Young-diagram inequalities for the SU(5) J₁–J₂–J₃ chain

For each n ∈ ℤ, the site aₙ has five states (colours), P swaps two sites, and

H = Σₙ [2 P(aₙ, aₙ₊₁) − 2 P(aₙ, aₙ₊₂) + P(aₙ, aₙ₊₃)].

Bound the ground-state energy per site, e, in exact rationals.

Bounds and percentage ranges are rounded outwards (lower ends down, upper ends up). The gap and percentages come from the printed bounds.

Averaged over n, let x = ⟨P(aₙ, aₙ₊₁)⟩, y = ⟨P(aₙ, aₙ₊₂)⟩ and z = ⟨P(aₙ, aₙ₊₃)⟩, so that e = 2x − 2y + z. A block here is two groups of sites, with one coupling inside each and one between them. The sum P(A) of all swaps in a group equals Σ(column − row) over the boxes of its Young diagram, which has at most five rows and is written by row lengths. The swaps across are P(A; B) = P(A ∪ B) − P(A) − P(B), and α⊗β → γ gives the diagrams of A, B and A ∪ B. A block's lowest level is a linear inequality on the means, and a linear program combines these.

Single bonds give x ≥ −1, y ≤ 1 and z ≥ −1, so e ≥ −2 − 2 − 1 = −5.

Blocks of three sites:
- 2P(a₁, a₃; a₂) − P(a₁, a₃) is least for [11]⊗[1] → [111], at 2(−3 + 1) − (−1) = −3, tied with [2]⊗[1] → [21], so 4x − y ≥ −3 (the last optimum had −5).
- 2P(a₂, a₄; a₁) − P(a₂, a₄) is least for [11]⊗[1] → [111], at 2(−3 + 1) − (−1) = −3, tied with [2]⊗[1] → [21], so 2x − y + 2z ≥ −3 (was −5).
Then e = (1/4)(4x − y) + (1/2)(2x − y + 2z) − (5/4)y ≥ −3/4 − 3/2 − 5/4 = −7/2 = −3.5. An optimal point is x = −1/2, y = 1, z = −1/2. Such blocks of four, five or six gain nothing in x, y and z alone.

Bring in the uncoupled p = ⟨P(aₙ, aₙ₊₄)⟩, which must cancel in the end:
- 3P(a₁, a₃, a₅; a₂) − P(a₁, a₃, a₅) is least for [111]⊗[1] → [1111], at 3(−6 + 3) − (−3) = −6, tied with [21]⊗[1] → [211] and [3]⊗[1] → [31], so 6x − 2y + 3z − p ≥ −6.
- −2P(a₁, a₅; a₃) + P(a₁, a₅) is least for [11]⊗[1] → [21], at −2(0 + 1) + (−1) = −3, tied with [2]⊗[1] → [3], so −4y + p ≥ −3.
Then e = (1/3)(6x − 2y + 3z − p) + (1/3)(−4y + p) ≥ −2 − 1 = −3. An optimal point is x = −1/2, y = 1, z = 0, p = 1.

All two-group blocks of up to six among seven consecutive sites, with 6 unknowns, stay at −3. The uncoupled p was picked with hindsight, by trying subsets of the means in this program's certificate.

From above, take products of antisymmetrized blocks. A swap is −1 inside one, and between blocks its mean is the chance of equal colours. Periods of 1, 2, 3, 4 and 5 sites were searched.
- Single sites, repeated every two sites: give colour 1 to a₁ and colour 2 to a₂. Then x = 0, y = 1 and z = 0, so e ≤ −2.
- Pairs: nothing lower was found.
- Up to five sites: nothing lower was found.

Numerically, weighted clusters of 7 sites certify e ≥ −2.795 (5 s), and a matrix-product state of bond dimension 32 certifies e ≤ −2.595 (8 s). The gap between the rational bounds −3 and −2 is 1.00, about 36% of the best upper bound's depth below the infinite-temperature energy of 0.2. By the numerical bounds, the rational lower bound's own error is 20 to 41% of that gap.

The matrix-product state has x = −0.300, y = 0.967, z = −0.061 and p = 0.893 (uncertified). Its excess over −3, which includes its own error, is the sum of each inequality's slack times its multiplier:

inequality | slack | multiplier | product
6x − 2y + 3z − p ≥ −6 | 1.190 | 1/3 | 0.397
−4y + p ≥ −3 | 0.025 | 1/3 | 0.008

These products, from the rounded means, add up to 0.405.

With coupling J on the z bonds, e = 2x − 2y + Jz. Leaving out the uncoupled pairs, the inequalities above give:

J | optimal x, y, z | e ≥
0 to 2 | −1/2, 1, −1/2 | −3 − (1/2)J
2 to 8 | 0, 1, −1 | −2 − J